Choosing moments to bound the energy of a hexagonal prism in the extended Hubbard model

The 12 sites have one orbital each, and the 18 bonds are 1–2–3–4–5–6, 7–8–9–10–11–12, 1–6, 1–7, 2–8, 3–9, 4–10, 5–11, 6–12 and 7–12. The Hamiltonian is H = −t Σ hᵢⱼ + U Σ nᵢ↑nᵢ↓ + V Σ (nᵢ − 1)(nⱼ − 1), where hᵢⱼ = Σσ (c†ᵢσ cⱼσ + h.c.) hops along a bond. Here t = 1, U = 8 and V = 2 on the bonds, so energies are in units of t.

E₀ is the lowest energy of this finite lattice model with 12 electrons. Which of 10 families of constraints raise a lower bound on it most cheaply?

Bounds are rounded outwards (lower ones down, upper ones up, after a tiny safety margin that can shift even round values), and in the table of candidates, shares between 1.5% and 2% are rounded down. Unless stated otherwise, gaps and percentages come from the printed numbers.

The one-electron levels are ±3, ±2 (twice), ±1 and 0 (four times), so 12 free electrons leave an open shell, with four in the four orbitals at 0, at a total of −16.00. With the interaction, the best determinant found, which breaks spin symmetry with |n↑ − n↓| up to 0.87, gives E₀ ≤ −5.40644, and a Lanczos vector of spin 0 over 853,776 determinants gives E₀ ≤ −6.35100. Their difference, 0.94456, serves as the correlation energy.

A ground state makes the matrix ⟨A†B⟩ positive semidefinite for A, B in any list of operators, and has ⟨A†(Σnᵢ − 12)⟩ = 0, so the least ⟨H⟩ under these conditions is a lower bound. The first list has 1, cᵢσ, nᵢ, nᵢ↑nᵢ↓, cᵢ↑cᵢ↓, the spins Sᵢ and their adjoints. Averaging over spin rotations, particle–hole conjugation and the 24 permutations of the sites that preserve H leaves 33 unknown moments, and the bound is −16.00001, which up to rounding is no better than dropping the interaction. No state has the optimal moments found. They make site 1 empty, single and double with probabilities p₀ = 0.000, p₁ = 1.000 and p₂ = 0.000, for which Cauchy–Schwarz limits √(⟨h₁₂⟩² + ⟨h₁₆⟩² + ⟨h₁₇⟩²) to √(8p₁)(√p₀ + √p₂) = 0.00, yet they have √(1.000² + 1.000² + 0.667²) = 1.56.

At site 1 the equations of motion are
  [c₁↑, H] = −c₂↑ − c₆↑ − c₇↑ + 8n₁↓c₁↑ + φc₁↑,
  [n₁↓c₁↑, H] = 8n₁↓c₁↑ + φn₁↓c₁↑ − (n₁↓c₂↑ − S⁻₁c₂↓ + c†₂↓c₁↑c₁↓) − (n₁↓c₆↑ − S⁻₁c₆↓ + c†₆↓c₁↑c₁↓) − (n₁↓c₇↑ − S⁻₁c₇↓ + c†₇↓c₁↑c₁↓),
where φ = 2(n₂ − 1) + 2(n₆ − 1) + 2(n₇ − 1) is the potential of the other sites.
They suggest some of these 10 candidates, each taken together with adjoints, spin-rotated images and i ↔ j:
- Hubbard operators: nᵢ↓cᵢ↑ on the 12 sites
- bond hops: c†ᵢσ cⱼσ′ on the 18 bonds
- spin-dressed electrons: Sᶻᵢcⱼ↑ + S⁻ᵢcⱼ↓ on the 18 bonds
- charge-dressed electrons: nᵢcⱼ↑ on the 18 bonds
- pair-dressed holes: c†ⱼ↓cᵢ↑cᵢ↓ on the 18 bonds
- spin twists: Sᵢ×Sⱼ on the 18 bonds
- distant spin dressings: Sᶻᵢcₖ↑ + S⁻ᵢcₖ↓ on the 24 pairs i, k two bonds apart
- distant hops: c†ᵢσ cₖσ′ on the 24 pairs i, k two bonds apart
- three-site density matrices: ρ ⪰ 0 on the 36 connected triples
- stationarity conditions: ⟨[H, A†B]⟩ = 0, true of any eigenstate, for A and B of the form cᵢ↑ or nᵢ↓cᵢ↑

Each round tries every candidate left. The table gives the share of the remaining gap that it closes, and in brackets the moments that it adds. Of those that close at least 2% and a third of the round's largest share, the best per added moment is kept. A row ends when its family is kept. We stop after six rounds. Figures for sets whose bounds aren't printed use unrounded values.

candidate | round 1 | round 2 | round 3 | round 4 | round 5 | round 6
Hubbard operators | 36% (7)
bond hops | 53% (56) | 44% (56) | 0% (54) | 11% (52) | 16% (47)
spin-dressed electrons | 0% (27) | 11% (33) | 30% (53)
charge-dressed electrons | 43% (27) | 68% (33)
pair-dressed holes | 11% (24) | 0.3% (32) | 28% (53) | 22% (73) | 21% (65) | 15% (65)
spin twists | 0% (13) | 0% (13) | 0% (13) | 7% (13) | 0% (11) | 0% (24)
distant spin dressings | 0% (40) | 7% (50) | 22% (80) | 23% (104) | 10% (101) | 10% (101)
distant hops | 0% (91) | 0% (89) | 0% (84) | 10% (79) | 0% (79) | 9% (65)
three-site density matrices | 39% (60) | 41% (56) | 1% (48) | 19% (40)
stationarity conditions | 0% (4) | 0% (4) | 0% (4) | 0% (4) | 1.5% (2) | 0.1% (2)

round | added | moments | largest block | seconds for the kept set | E₀ ≥ | gap/correlation energy
1 | Hubbard operators | 40 | 4 | 0.06 | −12.56506 | 658%
2 | charge-dressed electrons | 73 | 9 | 0.07 | −8.35973 | 213%
3 | spin-dressed electrons | 126 | 14 | 0.1 | −7.76381 | 150%
4 | three-site density matrices | 166 | 14 | 0.2 | −7.49494 | 121%
5 | bond hops | 213 | 14 | 0.2 | −7.31130 | 102%
6 | pair-dressed holes | 278 | 19 | 0.3 | −7.17202 | 87%

The spin-dressed electrons work together with the Hubbard operators: they raise the bound by under 0.001 in round 1, but by 0.656 in round 2. Once the charge-dressed electrons are in, the gain from bond hops falls from 2.738 to under 0.001. Leaving one family out of the final set multiplies its gap by 1.72 (Hubbard operators), 1.48 (charge-dressed electrons), 1.73 (spin-dressed electrons), 1.19 (three-site density matrices), 1.11 (bond hops) and 1.17 (pair-dressed holes).

Here are some uncertified moments of the optima found, beside the symmetry-averaged trial state's. Spin correlations are left out where the energy needn't fix them yet.

moment | round 1 | round 2 | round 6 | trial state
⟨n₁↑n₁↓⟩ | 0.121 | 0.074 | 0.077 | 0.063
⟨h₁₂⟩ | 0.950 | 0.757 | 0.722 | 0.656
⟨h₁₇⟩ | 0.677 | 0.636 | 0.570 | 0.515
⟨S₁·S₂⟩ | – | – | −0.333 | −0.329
⟨S₁·S₇⟩ | – | – | −0.255 | −0.276

The mean occupations per one-electron orbital, each rounded on its own, are:

level | round 1 | round 2 | round 6 | trial state
−3.000 | 1.986 | 1.911 | 1.820 | 1.785
−2.000 | 1.970 | 1.791 | 1.750 | 1.664
−1.000 | 1.895 | 1.553 | 1.581 | 1.469
0.000 | 1.000 | 1.000 | 1.000 | 1.000
1.000 | 0.105 | 0.447 | 0.419 | 0.531
2.000 | 0.030 | 0.209 | 0.250 | 0.336
3.000 | 0.014 | 0.089 | 0.180 | 0.215

With the multipliers checked in interval arithmetic, the families kept give −7.17202 ≤ E₀ ≤ −6.35100. For other values of V, here is the bracket with the first list and Hubbard operators, and the share of it that one more family closes.

V | 0 | 1 | 4 | 8
E₀ ≤ | −5.160 | −5.694 | −26.924 | −97.120
E₀ ≥ | −6.997 | −9.136 | −34.098 | −100.135
bond hops | 0% | 28% | 68% | 71%
spin-dressed electrons | 56% | 30% | 2% | 3%
charge-dressed electrons | 13% | 51% | 85% | 88%
pair-dressed holes | 3% | 1% | 2% | 6%
spin twists | 0% | 0% | 0% | 0%
distant spin dressings | 30% | 18% | 3% | 0.5%
distant hops | 0% | 0% | 0.2% | 3%
three-site density matrices | 1% | 30% | 58% | 71%
stationarity conditions | 0% | 0% | 0% | 0%